Bounds along a uniform stretch of C₃¹⁶⁺ (equilateral triangle)

Two electrons move in the continuum around fixed nuclei: C(1), C(2) and C(3) form an equilateral triangle of side R. In atomic units Ĥ = h₁ + h₂ + 1/r₁₂ + 108/R, with h = −∇²/2 − 6/r_C(1) − 6/r_C(2) − 6/r_C(3), and the last term of Ĥ is the Coulomb energy among the centres. The point group is D3h, with C(1) at (0.58, 0, 0)R, C(2) at (−0.29, 0.50, 0)R and C(3) at (−0.29, −0.50, 0)R. Enclose the lowest singlet and triplet at R = 0.3, 0.5 and 1, and the two-electron levels between those sizes.

Bounds are rounded outwards (lower ones down, upper ones up), with a²L rounded down and the tangents' coefficients up. Gaps come from the printed numbers.

Certified lower bounds on the lowest few levels of h are:

R | 1a₁′ | 1e′ | 2a₁′ | 1a₂″
0.3 | −65.966 | −40.691 | −24.763 | −30.631
0.5 | −47.676 | −36.981 | −20.321 | −25.036
1 | −31.022 | −29.723 | −18.157 | −17.253

The electrons' repulsion is positive, so filling those levels gives a lower bound, called bare. Bazley's bound restores part of the repulsion, by the Cauchy–Schwarz inequality 1/r₁₂ ≥ (Q r₁₂ Q)⁻¹ on a set Q of orbital pairs. Correlated Gaussians give the upper bound. If that lies below Bazley's bound ρ on the next level of the same symmetry (or a later one, if several are treated together), their residual, weighted by the inverse kinetic energy, gives a third lower bound (Temple and Lehmann). The lowest singlet has no node and so is totally symmetric, while for other spins the lower bounds are taken over every symmetry and Gaussians are tried in the likeliest. The leading configurations' weights are uncertified. These first tables omit the Coulomb energy among the centres, and give in brackets the gap to the upper bound as a share of the trial function's mean electron repulsion W.

R | lowest singlet found | W | bare | Bazley | ρ | best enclosure
0.3 | ¹A₁′ (1a₁′)² over 99% | 4.254 | −131.932 | −127.855 (6.4%) | −81.48 (above two levels) | [−127.581770, −127.581751] (0.00045%)
0.5 | ¹A₁′ (1a₁′)² over 99% | 2.929 | −95.352 | −92.484 (5.4%) | −70.98 | [−92.3272415, −92.3271939] (0.0016%)
1 | ¹A₁′ (1a₁′)² 91%, (1e′)² 8% | 1.309 | −62.044 | −60.550 (4.0%) | −56.69 | [−60.497429, −60.497074] (0.027%)

R | lowest triplet found | W | bare | Bazley | ρ | best enclosure
0.3 | ³E′ 1a₁′ 1e′ over 99% | 2.739 | −106.657 | −103.944 (2.1%) | −83.45 | [−103.886792, −103.886237] (0.020%)
0.5 | ³E′ 1a₁′ 1e′ over 99% | 2.015 | −84.657 | −82.657 (1.7%) | −65.32 | [−82.622572, −82.622319] (0.013%)
1 | ³E′ 1a₁′ 1e′ over 99% | 1.064 | −60.745 | −59.682 (2.1%) | −46.54 | [−59.6595103, −59.6594579] (0.0049%)

R | triplet − singlet with Bazley's bounds | with the best
0.3 | [23.637751, 23.968763] | [23.694959, 23.695533]
0.5 | [9.6701939, 9.861681] | [9.7046219, 9.7049225]
1 | [0.815074, 0.8905421] | [0.8375637, 0.8379711]

Scaling lengths by R turns R²Ĥ into a kinetic energy plus R times a fixed potential, so for the total energy R²E is concave. At each size a, adding the centres' unrounded energy gives totals L ≤ E ≤ U. Chords of a²L bound R²E from below, and the trial function, of kinetic energy T, gives the tangent a²T + a(U − T)R from above. U is raised by 0.0001, which covers the rounding of T for R ≥ a/2.

a | singlet [L, U] | T | a²L | tangent | halfway to the next size
0.3 | [232.4182, 232.4184] | 50.6466 | 20.9176 | 4.5582 + 54.5316R | E(0.4) ∈ [161.9, 164.7]
0.5 | [123.6727, 123.6730] | 32.1165 | 30.9181 | 8.0292 + 45.7783R | E(0.75) ∈ [69.7, 75.4]
1 | [47.5025, 47.5031] | 30.2229 | 47.5025 | 30.2229 + 17.2802R | —

a | triplet [L, U] | T | a²L | tangent | halfway to the next size
0.3 | [256.1132, 256.1139] | 60.6254 | 23.0501 | 5.4563 + 58.6466R | E(0.4) ∈ [176.2, 180.3]
0.5 | [133.3774, 133.3778] | 43.3637 | 33.3443 | 10.8410 + 45.0071R | E(0.75) ∈ [72.6, 79.3]
1 | [48.3404, 48.3407] | 34.3739 | 48.3404 | 34.3739 + 13.9668R | —